OHe⁹⁺ at a bond length of 0.15: bounding the mean distance from the nucleus of charge 8 from both sides by a moment bootstrap

An electron moves around two fixed nuclei on the z axis: A, of charge 8, at z = −0.075, and B, of charge 2, at z = 0.075. Its distances are a from A and b from B. E is the ground-state energy. In atomic units, without the constant Coulomb energy between A and B,
  H = −∇²/2 + V, with V = −8/a − 2/b.
Take it as known from a trial state that E ≤ −43.3337. The trial state's other means are not bounds, however. The task is to bound the mean distance from the nucleus of charge 8 in the exact state, without a basis set.

Use the prolate spheroidal coordinates λ = 20(a + b)/3 and μ = 20(a − b)/3, and let p = λ² − μ², so that λ ≥ 1, −1 ≤ μ ≤ 1 and V = 80μ/p − 400λ/(3p). The lowest state is unique and has no nodes, so it is a function of λ and μ. With Δ = ∇²,
  |∇λ|² = 1600(λ² − 1)/(9p), |∇μ|² = 1600(1 − μ²)/(9p), ∇λ·∇μ = 0, Δλ = 3200λ/(9p), Δμ = −3200μ/(9p).
The quantity to bound is the mean of O = 3λ/40 + 3μ/40. In the trial state, which comes from a large variational calculation, this mean is about 0.173 (computed).

Let ψ be the lowest state, ⟨X⟩ the mean of X with weight |ψ|², and g = ∇ ln ψ. For any function f, ⟨f(H − E)⟩ = 0, which after integrating by parts reads
  ⟨f|g|²/2 + f(V − E) − Δf/4⟩ = 0.
For any vector field Y, integrating by parts gives
  ⟨Y·g + div Y/2⟩ = 0,
where div(h∇v) = ∇h·∇v + hΔv. Here Y and ∇f must stay bounded near the charges, have no jumps, and grow at most like a power, so that no boundary term is left. The bootstrap keeps a few of these identities, forgets that they come from a wave function, and allows any probability distribution of the configuration and of g that satisfies them. The bound is the most extreme mean of any allowed distribution. An identity that this distribution already satisfies can't improve it alone. One that it violates may not either, if other distributions tie with it. To prove a bound, add the identities with multipliers, so that f and Y become sums. Completing the square in g gives
  ⟨f(V − E) − Δf/4 + div Y/2 − |Y|²/(2f)⟩ ≤ 0, provided that f ≥ 0.
As f ≥ 0, this stays true with E raised to −43.3337. Call the function in these brackets U. Then if O + U ≥ C everywhere, ⟨O⟩ ≥ C, and if O − U ≤ C everywhere, ⟨O⟩ ≤ C. “Proved” means that this was verified rigorously for all configurations by Bernstein subdivision. Proved bounds are rounded outwards. Limits are for ε → 0⁺, and a vanishing probability can still add to a mean that is large there. The distributions are rounded, so they meet even the kept identities only to within about 3% of their terms.

Each round scans a list of 27 simple identities (26 for the upper bound) for single additions, taking each f with its matching Y. It also looks for groups, by adding all the identities up to some degree and, if they gain, dropping the least useful in turn. It sets aside additions that gain too little, are numerically doubtful, or would bring more than 6 new identities or 14 in all. Of the rest it keeps the one with the largest estimate of ln(old gap/new gap)/(n + 1), even if another has a better bound. Here n is the number of identities added, and the gap is to the trial state's mean of O. Any other additions shown are picked afterwards, and only if their bounds are worse and don't nearly tie. The tests on the distributions also come afterwards, and play no part in the choice.

First the lower bound. Start with (1) and (2):
  (1) f = 1: ⟨|g|²⟩/2 + 80⟨μ/p⟩ − 400⟨λ/p⟩/3 − E = 0.
  (2) Y = ∇λ: ⟨∇λ·g⟩ + 1600⟨λ/p⟩/9 = 0.
With f = 0.0001 and Y = 0.0002∇λ, ⟨O⟩ ≥ 0.021 is proved.
The allowed distribution with the smallest ⟨O⟩ is about this one (computed), which no wave function has:
  probability 1 at λ = 1.29, μ = −1 (on the axis, 0.022 from A), with g = −2∇λ

Round 1. Some of the candidate identities, tested on this distribution with E = −43.3337:
  (3) Y = ∇μ: ⟨∇μ·g⟩ − 1600⟨μ/p⟩/9 = 0.
    Here the left side is 0 + 268 ≈ 268.
  (4) f = μ: ⟨μ|g|²⟩/2 + 800⟨μ/p⟩/9 − 400⟨λμ/p⟩/3 + 80⟨μ²/p⟩ − E⟨μ⟩ = 0.
    Here the left side is −356 − 134 + 259 + 120 − 43 ≈ −154.
  (5) Y = μ∇λ: ⟨μ∇λ·g⟩ + 1600⟨λμ/p⟩/9 = 0.
    Here the left side is 356 − 345 ≈ 11.
  (6) f = λ: ⟨λ|g|²⟩/2 − 800⟨λ/p⟩/9 − 400⟨λ²/p⟩/3 + 80⟨λμ/p⟩ − E⟨λ⟩ = 0.
    Here the left side is 459 − 173 − 334 − 155 + 56 ≈ −147.
  (7) Y = λ∇λ: ⟨λ∇λ·g⟩ + 800⟨λ²/p⟩/3 − 800⟨1/p⟩/9 = 0.
    Here the left side is −459 + 668 − 134 ≈ 75.
  (8) Y = λ∇μ: ⟨λ∇μ·g⟩ − 1600⟨λμ/p⟩/9 = 0.
    Here the left side is 0 + 345 ≈ 345.
Adding identities to those kept so far would give (computed):
  (3): ⟨O⟩ ≥ 0.073
  (4) and (5): ⟨O⟩ ≥ 0.030
  (6) and (7): ⟨O⟩ ≥ 0.032
  (8): ⟨O⟩ ≥ 0.106
Keep (8). With f = 0.0038 and Y = 0.0032∇λ + 0.0015λ∇μ, ⟨O⟩ ≥ 0.104 is proved.
The allowed distribution with the smallest ⟨O⟩ is about this one (computed), which no wave function has:
  probability 0.8 at λ = 1.78, μ = −0.7 (0.081 from A), with g = −0.842∇λ − 0.703∇μ
  probability 0.2 at λ = 1.7, μ = 1 (on the axis, 0.053 from B), with g = −0.842∇λ − 0.671∇μ

Round 2. Some of the candidate identities, tested on this distribution with E = −43.3337:
  (4) as above.
    Here the left side is −20.7 − 9.2 + 25.6 + 20.2 − 15.6 ≈ 0.3.
  (5) as above.
    Here the left side is 37.9 − 34.2 ≈ 3.7.
  (6) as above.
    Here the left side is 106 − 63 − 167 − 15 + 76 ≈ −63.
  (7) as above.
    Here the left side is −223 + 334 − 36 ≈ 75.
  (9) Y = μ∇μ: ⟨μ∇μ·g⟩ + 800⟨1/p⟩/9 − 800⟨μ²/p⟩/3 = 0.
    Here the left side is 13.3 + 36.0 − 67.2 ≈ −17.9.
Adding identities to those kept so far would give (computed):
  (5): no gain (meaning under about 1% of what is left to gain)
  (4) and (5): no gain
  (4), (5), (6), (7) and (9): ⟨O⟩ ≥ 0.142
Keep (4), (5), (6), (7) and (9). Leaving one of them out would give, for example (computed):
  (4), (5), (6) and (7) alone: ⟨O⟩ ≥ 0.126
  (4), (5), (6) and (9) alone: ⟨O⟩ ≥ 0.115
With f = 0.00849 + 0.00106λ − 0.004μ and Y = (0.0061 + 0.0012λ − 0.0029μ)∇λ + (0.0022λ − 0.0024μ)∇μ, ⟨O⟩ ≥ 0.141 is proved.
The allowed distribution with the smallest ⟨O⟩ is about this one (computed), which no wave function has:
  probability 0.84 at λ = 1.89, μ = −0.51 (0.10 from A), with g = −0.786∇λ − 0.429∇μ
  probability 0.16 at λ = 1.7, μ = 0.85 (0.064 from B), with g = −0.823∇λ − 0.25∇μ
  probability 0.32ε at λ = 1/ε + 1, μ = 0 (far away, in the midplane), with g = −1.13∇λ − 2.08∇μ
  probability 0.047ε at λ = 1, μ = ε − 1 (at A), with g = −0.753∇λ − 0.339∇μ

Round 3. Some of the candidate identities, tested on this distribution with E = −43.3337:
  (3) as above.
    Here the left side is −15.2 + 16.0 ≈ 0.8.
  (10) Y = μ²∇μ: ⟨μ²∇μ·g⟩ + 1600⟨μ/p⟩/9 − 3200⟨μ³/p⟩/9 = 0.
    Here the left side is −4.4 − 16.0 + 4.2 ≈ −16.2.
  (11) Y = λμ∇λ: ⟨λμ∇λ·g⟩ + 800⟨λ²μ/p⟩/3 − 800⟨μ/p⟩/9 = 0.
    Here the left side is 58.4 − 81.1 + 8.0 ≈ −14.7.
  (12) f = λ²: ⟨λ²|g|²⟩/2 + 800⟨1/p⟩/9 − 800⟨λ²/p⟩/3 − 400⟨λ³/p⟩/3 + 80⟨λ²μ/p⟩ − E⟨λ²⟩ = 0.
    Here the left side tends to +∞.
  (13) Y = λμ∇μ: ⟨λμ∇μ·g⟩ + 800⟨λ/p⟩/9 − 800⟨λμ²/p⟩/3 = 0.
    Here the left side is 12.5 + 55.9 − 63.7 ≈ 4.7.
Adding identities to those kept so far would give (computed):
  (11): no gain
  (3), (10) and (12): ⟨O⟩ ≥ 0.165
  (3): no gain
  (13): ⟨O⟩ ≥ 0.142
  (10): ⟨O⟩ ≥ 0.142
Keep (3), (10) and (12). Leaving one of them out would give, for example (computed):
  (3) and (10) alone: ⟨O⟩ ≥ 0.144
  (3) and (12) alone: ⟨O⟩ ≥ 0.161
With f = 0.02867 − 0.00256λ − 0.00276μ + 0.0001λ² and Y = (0.01739 − 0.0006λ − 0.00134μ)∇λ + (0.012 − 0.0004λ − 0.003μ − 0.0004μ²)∇μ, ⟨O⟩ ≥ 0.1645 is proved.
One more round was tried, but did not end in a better proved bound.

Now the upper bound. Start with (1) and (2).
No bound is found with these alone, so the search first adds (6) and (9).
With f = 0.001 + 0.0018λ and Y = 0.003∇λ − 0.002μ∇μ, ⟨O⟩ ≤ 0.251 is proved.
The allowed distribution with the largest ⟨O⟩ is about this one (computed), which no wave function has:
  probability 0.58 at λ = 1.76, μ = −0.59 (0.088 from A), with g = −0.72∇λ − 0.283∇μ
  probability 0.42 at λ = 5.2, μ = 1 (on the axis, 0.32 from B), with g = −0.29∇λ + 0.193∇μ

Round 1. Some of the candidate identities, tested on this distribution with E = −43.3337:
  (3) as above.
    Here the left side is −6.9 + 19.3 ≈ 12.4.
  (4) as above.
    Here the left side is −9.5 − 9.6 + 18.0 + 7.2 + 3.4 ≈ 9.5.
  (7) as above.
    Here the left side is −212 + 291 − 20 ≈ 59.
Adding identities to those kept so far would give (computed):
  (3): ⟨O⟩ ≤ 0.232
  (3), (4) and (7): ⟨O⟩ ≤ 0.190
  (7): ⟨O⟩ ≤ 0.216
Keep (3), (4) and (7). Leaving one of them out would give, for example (computed):
  (3) and (4) alone: ⟨O⟩ ≤ 0.224
  (3) and (7) alone: ⟨O⟩ ≤ 0.200
With f = 0.00365 + 0.00254λ + 0.0007μ and Y = (0.004 + 0.001λ)∇λ + (0.003 − 0.00101μ)∇μ, ⟨O⟩ ≤ 0.1904 is proved.
The allowed distribution with the largest ⟨O⟩ is about this one (computed), which no wave function has:
  probability 0.384 at λ = 2.2, μ = −0.84 (0.10 from A), with g = −0.717∇λ − 0.445∇μ
  probability 0.3 at λ = 1.82, μ = −0.48 (0.10 from A), with g = −0.733∇λ − 0.439∇μ
  probability 0.21 at λ = 3, μ = 1 (on the axis, 0.15 from B), with g = −0.585∇λ − 0.17∇μ
  probability 0.087 at λ = 1, μ = 0.16 (between A and B, 0.063 from B), with g = −0.793∇λ − 0.45∇μ
  probability 0.019 at λ = 2, μ = −0.66 (0.10 from A), with g = −0.726∇λ − 0.443∇μ
  probability 0.62ε at λ = 1/ε + 1, μ = 1 (far away, on the axis, on the side of B), with g = −0.394∇λ

Round 2. Some of the candidate identities, tested on this distribution with E = −43.3337:
  (10) as above.
    Here the left side is −3.2 − 15.6 + 14.5 ≈ −4.3.
  (8) as above.
    Here the left side is −22.8 + 30.3 ≈ 7.5.
  (12) as above.
    Here the left side tends to +∞.
  (14) Y = λ²∇λ: ⟨λ²∇λ·g⟩ + 3200⟨λ³/p⟩/9 − 1600⟨λ/p⟩/9 = 0.
    Here the left side tends to −∞.
  (5) as above.
    Here the left side is 31.8 − 30.3 ≈ 1.5.
  (15) f = λμ: ⟨λμ|g|²⟩/2 + 80⟨λμ²/p⟩ − 400⟨λ²μ/p⟩/3 − E⟨λμ⟩ = 0.
    Here the left side is −14.6 + 21.7 + 39.5 + 11.6 ≈ 58.2.
  (11) as above.
    Here the left side is 3.4 − 78.9 + 7.8 ≈ −67.7.
Adding identities to those kept so far would give (computed):
  (10): no gain
  (8): ⟨O⟩ ≤ 0.1887
  (12) and (14): ⟨O⟩ ≤ 0.1816
  (5): no gain
  (11) and (15): no gain
Keep (12) and (14). Leaving one of them out would give, for example (computed):
  (12) alone: ⟨O⟩ ≤ 0.1857
With f = 0.00412 + 0.00042λ + 0.00064μ + 0.00043λ² and Y = (0.0031 + 0.00007λ + 0.0003λ²)∇λ + (0.002 − 0.00085μ)∇μ, ⟨O⟩ ≤ 0.182 is proved.
The allowed distribution with the largest ⟨O⟩ is about this one (computed), which no wave function has:
  probability 0.35 at λ = 3.67, μ = −1 (on the axis, 0.20 from A), with g = −0.684∇λ − 0.264∇μ
  probability 0.33 at λ = 2.73, μ = 1 (on the axis, 0.13 from B), with g = −0.607∇λ − 0.13∇μ
  probability 0.32 at λ = 1.26, μ = −0.47 (0.059 from A), with g = −0.728∇λ − 0.477∇μ
  probability 0.61ε² at λ = 1/ε + 1, μ = 0 (far away, in the midplane), with g = −0.698∇λ

Round 3. Some of the candidate identities, tested on this distribution with E = −43.3337:
  (5) as above.
    Here the left side is 15.3 − 18.1 ≈ −2.8.
  (16) f = μ²: ⟨μ²|g|²⟩/2 − 800⟨1/p⟩/9 + 800⟨μ²/p⟩/3 − 400⟨λμ²/p⟩/3 + 80⟨μ³/p⟩ − E⟨μ²⟩ = 0.
    Here the left side is 27.6 − 27.9 + 34.9 − 41.0 − 0.10 + 32.5 ≈ 26.0.
  (17) Y = μ²∇λ: ⟨μ²∇λ·g⟩ + 1600⟨λμ²/p⟩/9 = 0.
    Here the left side is −82.1 + 54.7 ≈ −27.4.
  (18) Y = λ²∇μ: ⟨λ²∇μ·g⟩ − 1600⟨λ²μ/p⟩/9 = 0.
    Here the left side is −24.6 + 30.5 ≈ 5.9.
  (10) as above.
    Here the left side is −3.4 − 15.5 + 0.4 ≈ −18.5.
  (8) as above.
    Here the left side is −19.5 + 18.1 ≈ −1.4.
Adding identities to those kept so far would give (computed):
  (5): ⟨O⟩ ≤ 0.1811
  (16) and (17): ⟨O⟩ ≤ 0.1763
  (18): ⟨O⟩ ≤ 0.1812
  (10): ⟨O⟩ ≤ 0.1793
  (8): ⟨O⟩ ≤ 0.1814
  (17): ⟨O⟩ ≤ 0.1778
Keep (16) and (17). With f = 0.007996 + 0.00055λ + 0.00057μ + 0.00045λ² + 0.0003μ² and Y = (0.005668 + 0.0003λ + 0.0003λ²)∇λ + (0.004 − 0.00094μ)∇μ, ⟨O⟩ ≤ 0.1765 is proved.
One more round was tried, but did not end in a better proved bound.

Together, 0.1645 ≤ ⟨O⟩ ≤ 0.1765.